Is Seidl's plan optimal for three particles with a Lorentzian repulsion?

On a continuous line, the unit cells from x = 0 to 10 have constant densities ρ = A 0.3, B 0.4, C 0.4, D 0.3, E 0.1, F 0.1, G 0.3, H 0.4, J 0.4, K 0.3. Pairs at distance d repel with w = 9/(d² + 9). V is the least mean repulsion of any plan, a joint distribution of the 3 positions with density ρ.

Bounds on V are rounded outwards (lower ones down, upper ones up), and percentages come from the printed numbers. Numbers after “at least” are rounded down, and those after “within” up, as is the constant κ.

With ∫xρ = 15 and ∫x²ρ = 103.60, the mean d² of a pair is at most (103.60 − 225/3) = 28.6, which would need a fixed centre of mass. As w is falling and convex in d², V ≥ 0.718.

The running totals of ρ are 0.3, 0.7, 1.1, 1.4, 1.5, 1.6, 1.9, 2.3, 2.7, 3. Seidl's plan puts particles where they reach t, t + 1 and t + 2, for t uniform in (0, 1), moving linearly through
t | positions | repulsion, at the unrounded positions
0 | 0, 2.75, 7.25 | 0.997
0.1 | 0.33, 3, 7.5 | 1.015
0.3 | 1, 3.67, 8 | 1.038
0.4 | 1.25, 4, 8.25 | 1.031
0.5 | 1.5, 5, 8.5 | 1.002
0.6 | 1.75, 6, 8.75 | 1.031
0.7 | 2, 6.33, 9 | 1.038
0.9 | 2.5, 7, 9.67 | 1.015
1 | 2.75, 7.25, 10 | 0.997
Integrating over t gives V ≤ 1.021122. The plan would be optimal if w were convex in d, but w is concave below d ≈ 1.73. The tangent at d = 3 stays under w down to 0, and using it on that stretch makes w convex and gives V ≥ 1.018910. The two differ because neighbours come within 2.67.

A plan on cell centres becomes a continuous one, with the same distances, when all particles slide together across their cells. This one gives V ≤ 1.054:
probability | cells | d | repulsion, rounded
0.1 | ACH | 2, 7, 5 | 0.692 + 0.155 + 0.265 = 1.112
0.2 | ADH | 3, 7, 4 | 0.500 + 0.155 + 0.360 = 1.015
0.1 | BDJ | 2, 7, 5 | 0.692 + 0.155 + 0.265 = 1.112
0.1 | BEJ | 3, 7, 4 | 0.500 + 0.155 + 0.360 = 1.015
0.1 | BFJ | 4, 7, 3 | 0.360 + 0.155 + 0.500 = 1.015
0.1 | BGJ | 5, 7, 2 | 0.265 + 0.155 + 0.692 = 1.112
0.2 | CGK | 4, 7, 3 | 0.360 + 0.155 + 0.500 = 1.015
0.1 | CHK | 5, 7, 2 | 0.265 + 0.155 + 0.692 = 1.112

For a lower bound, take any plan and round each coordinate up or down at random, independently and without bias, to a mesh of spacing h. That adds a variance of h²/6 on average, so if w″ ≤ κ the repulsion rises by at most κh²/6 for each pair, or κh²/2 in all. Here w″ peaks at d² = 9, and κ = 0.0556 suffices. Whatever the plan, each cell's weight goes equally to its ends, giving node occupations m. So for any potential u on the nodes, the rounded plan costs at least the mesh bound, Σmu + min(repulsion − Σu), minimized over all their configurations. For h = 1, with an optimal u rounded:
x = 0, 1, 2, 3, 4, 5, 6, 7, 8, 9, 10: m = 0.15, 0.35, 0.4, 0.35, 0.2, 0.1, 0.2, 0.35, 0.4, 0.35, 0.15; u = 0, 0.224, 0.396, 0.523, 0.426, 0.426, 0.426, 0.523, 0.396, 0.224, 0
Rounded down, Σmu is 1.0527 and the minimum is −0.0311, with particles at 0, 3 and 8.

Finer meshes, with upper bounds from sliding plans across cells of side h (the best of which stands for V in gap/V), give
h | nodes | mesh bound | κh²/2, rounded up | V ≥ | V ≤ | gap/V | time
1 | 11 | 1.021 | 0.028 | 0.993 | 1.054 | 6.0% | 0.01 s
1/2 | 21 | 1.0176 | 0.0070 | 1.0106 | 1.0297 | 1.9% | 0.01 s
1/4 | 41 | 1.02151 | 0.00174 | 1.01977 | 1.02184 | 0.20% | 0.03 s
1/8 | 81 | 1.02122 | 0.00044 | 1.02078 | 1.02131 | 0.052% | 0.08 s
1/16 | 161 | 1.021147 | 0.000109 | 1.021038 | 1.021168 | 0.013% | 0.4 s
1/32 | 321 | 1.021128 | 0.000028 | 1.021100 | 1.021134 | 0.0033% | 3 s

The best of these bounds are 1.021100 ≤ V ≤ 1.021122, so Seidl's plan is within 0.0022%, but not proved optimal. Changing the range in w = s/(d² + s), and taking the better of the mesh h = 1/16 and the bounds from Seidl's plan:
s | V ≥ | V ≤ | Seidl's plan | which is
1 | 0.1875 | 0.1876 | 0.1876 | optimal, as the tangent at d = 1 leaves w unchanged at all its distances
4 | 0.5967 | 0.5968 | 0.5968 | optimal, as the tangent at d = 2 leaves w unchanged at all its distances
25 | 1.66299 | 1.66311 | 1.67304 | too high by at least 0.59%
81 | 2.30345 | 2.30351 | 2.34501 | too high by at least 1.8%